The low levels of He₂H₃⁶⁺ as a piece of the diamond lattice

Nuclei 1–5, of charges 1, 2, 1, 2, 1, are fixed at (0,0,0), (1,1,1), (2,2,0), (3,3,1) and (4,4,0), in units of 1/√3. An electron in ℝ³, at distances r₁, …, r₅ from them, has H = −½Δ − 1/r₁ − 2/r₂ − 1/r₃ − 2/r₄ − 1/r₅ in atomic units. Which levels lie below −2.205, and in what order?

Bounds are rounded outwards (lower ones down, upper ones up). Gaps come from the printed bounds.

The point group C₂v makes the sites within {1,5} and {2,4} equivalent. Its 4 symmetry sectors are named here by a function that belongs to each, about the centroid, (s) being the invariant one. The second level of (s) is called 2(s). One s orbital on each of the 5 sites spans 3×(s) and 2×(x+y), and the 15 p orbitals span 5×(s), 5×(x+y), 3×(x−y) and 2×(x²−y²).

The table gives the distances Rᵢⱼ and, from their unrounded values, the potential of the other charges Zⱼ and ⟨H⟩ (rounded up) in each nucleus's own 1s orbital.
site | to 1 | to 2 | to 3 | to 4 | to 5 | Σ Zⱼ/Rᵢⱼ | 1s energy
1 | 0 | 1 | 1.63 | 2.52 | 3.27 | 3.71 | −3.59
2 | 1 | 0 | 1 | 1.63 | 2.52 | 3.62 | −5.50
3 | 1.63 | 1 | 0 | 1 | 1.63 | 5.22 | −4.51

By Birman–Schwinger, the levels below −(2.1)²/2 are as many as the eigenvalues above 2.1 of Σ ZᵢPᵢₙ/n, where Zᵢ is site i's charge and Pᵢₙ projects on its shell n of Sturmians (hydrogen orbitals with exponent 2.1) in the inner product of −½Δ + 2.205. Past shell N, replacing 1/n by 0 can only lower that count, and by 1/(N+1) only raise it. The larger count is finite once 7/(N+1) < 2.1, from N = 3 on. Interval arithmetic gives these numbers of levels in each sector, and of states in all:
N | (s) | (x+y) | (x−y) | (x²−y²) | states | time
2 | ≥1 | ≥1 | ≥0 | ≥0 | ≥2 | 20 ms
3 | 2–7 | 1–4 | 1–2 | 0–1 | 4–14 | 40 ms
4 | 4–5 | 1–3 | 1 | 0–1 | 6–10 | 50 ms
6 | 4 | 3 | 1 | 1 | 9 | 0.1 s
So exactly 9 states, not counting spin, lie below −2.205.

Moving the exponent from 2.1 until a count changes encloses each level E.
level | N=4 (0.3 s) | N=8 (0.8 s) | N=12 (5.7 s) | functions | last gap/(−E)
1(s) | [−6.17, −5.63] | [−6.021, −5.957] | [−6.006, −5.985] | 931 | 0.4%
2(s) | [−3.75, −3.23] | [−3.576, −3.527] | [−3.565, −3.551] | 931 | 0.4%
3(s) | [−3.57, −2.70] | [−3.407, −3.356] | [−3.397, −3.386] | 931 | 0.3%
4(s) | [−2.83, −2.25] | [−2.622, −2.557] | [−2.606, −2.586] | 931 | 0.8%
1(x+y) | [−5.48, −4.47] | [−5.22, −5.10] | [−5.193, −5.157] | 889 | 0.7%
2(x+y) | [−3.22, −2.14] | [−2.89, −2.77] | [−2.862, −2.831] | 889 | 1%
3(x+y) | [−2.55, −1.79] | [−2.392, −2.347] | [−2.3835, −2.3742] | 889 | 0.4%
1(x−y) | [−3.31, −3.04] | [−3.264, −3.252] | [−3.2615, −3.2597] | 733 | 0.06%
1(x²−y²) | [−2.57, −1.97] | [−2.456, −2.430] | [−2.4512, −2.4473] | 697 | 0.2%
Of 27 pairs of levels in different sectors, these columns order 18, 27 and 27. N = 12 proves 1(s) < 1(x+y) < 2(s) < 3(s) < 1(x−y) < 2(x+y) < 4(s) < 1(x²−y²) < 3(x+y).

The first excitation, to 1(x+y), costs between 0.792 and 0.849.

With all lengths times 2, N = 12 gives 1(s) in [−3.915, −3.820], 1(x+y) in [−3.85, −3.72], 2(s) in [−2.829, −2.788], 3(s) in [−2.382, −2.361], 1(x−y) in [−2.2053, −2.2004], 2(x+y) in [−2.294, −2.248], 4(s) in [−2.033, −1.970], 1(x²−y²) in [−1.922, −1.910] and 3(x+y) in [−1.955, −1.939]. So on the way 1(x−y) crosses 2(x+y) and 1(x²−y²) crosses 3(x+y).